A two-dimensional electron and a repulsive charge in a magnetic field, with a flux line: moment bounds

In effective atomic units H = ½(p + A)² + 1/r in the continuum plane, with A_φ = 5r + 0.25/r and no spin. Enclose E, the lowest level that goes as e^(imφ) with m = −1 and vanishes at the origin.

Bounds are rounded outwards (lower ones down, upper ones up). Gaps and percentages come from the printed numbers.

The radial potential is (9/32)/r² + 1/r − 3.75 + 12.5r². Without the charge, the lowest radial function is g = r^(3/4) exp(−2.5r²), at 5. Write E = 5 − b. Then b < 0, and g as a trial gives b ≥ −2.21 > −5.

The true radial function ψ is positive, so μⱼ = ∫rʲgψ dr are moments of a positive measure. Testing the equation against rʲg gives (b + 5j)μⱼ₊₁ = −μⱼ + ½j(j + 3/2)μⱼ₋₁. From μ₀ = 1,
  μ₁ = −1/b
  μ₂ = (−μ₁ + (5/4)μ₀)/(b + 5) = (4 + 5b)/[4b(5 + b)]
  μ₃ = (−μ₂ + (7/2)μ₁)/(b + 10) = (−74 − 19b)/[4b(5 + b)(10 + b)]
  μ₄ = (−μ₃ + (27/4)μ₂)/(b + 15) = (1376 + 1534b + 135b²)/[16b(5 + b)(10 + b)(15 + b)]
  μ₅ = (−μ₄ + 11μ₃)/(b + 20) = (−50216 − 17330b − 971b²)/[16b(5 + b)(10 + b)(15 + b)(20 + b)]
  μ₆ = (−μ₅ + (65/4)μ₄)/(b + 25) = (1989664 + 2152960b + 279094b² + 8775b³)/[64b(5 + b)(10 + b)(15 + b)(20 + b)(25 + b)]

So every Hankel determinant of the moments is positive. Each is cleared of positive factors here, and solved within the interval left so far.
  μ₀μ₂ − μ₁²: −4 + b² > 0, so b ≤ −2.0000.
  μ₁μ₃ − μ₂²: 1320 + 260b − 214b² − 25b³ > 0, so b ≥ −2.1743.
  3×3, from μ₀ to μ₄: −152000 + 324000b + 243200b² − 31400b³ − 39240b⁴ − 6218b⁵ − 275b⁶ > 0, so b ≤ −2.1095.
  3×3, from μ₁ to μ₅: 1599568000 + 1071536000b − 23773600b² − 160181200b³ − 48922840b⁴ − 6377108b⁵ − 380640b⁶ − 8425b⁷ > 0, so b ≥ −2.1177.

To illustrate, take b a little off the final result. At b = −2.13, μ₁ to μ₅ are 0.469484, 0.271957, 0.174236, 0.129097 and 0.100028, and the matrix from μ₁ has pivots 0.469, 0.0167 and −0.012. At b = −2.1, μ₁ to μ₄ are 0.476190, 0.266831, 0.177194 and 0.125885, and the matrix from μ₀ has pivots 1.00, 0.0401 and −0.0080. So both are excluded.

Exact root isolation continues this, with abs(b) taken at the last upper bound:
last moment | degree in b | b ≥ | b ≤ | gap/abs(b) | seconds
μ₂ | 2 | −2.21 | −2.00 | 0.099 | <0.001
μ₃ | 3 | −2.18 | −2.00 | 0.085 | <0.001
μ₄ | 6 | −2.175 | −2.109 | 0.031 | 0.002
μ₅ | 7 | −2.1177 | −2.1095 | 0.0039 | 0.003
μ₆ | 12 | −2.1177 | −2.1145 | 0.0015 | 0.008
μ₇ | 14 | −2.11508 | −2.11459 | 2.3e-4 | 0.009
μ₈ | 20 | −2.11508 | −2.11490 | 8.5e-5 | 0.02
μ₉ | 22 | −2.114932 | −2.114900 | 1.5e-5 | 0.02
μ₁₀ | 30 | −2.114932 | −2.114920 | 5.7e-6 | 0.04
μ₁₁ | 33 | −2.1149229 | −2.1149207 | 1.0e-6 | 0.04
μ₁₂ | 42 | −2.11492283 | −2.11492210 | 3.5e-7 | 0.1
So 7.11492210 ≤ E ≤ 7.11492283. First-order theory gives b ≈ −√5·Γ(5/4)/Γ(7/4) ≈ −2.2053, which overstates the repulsion by 4.3%.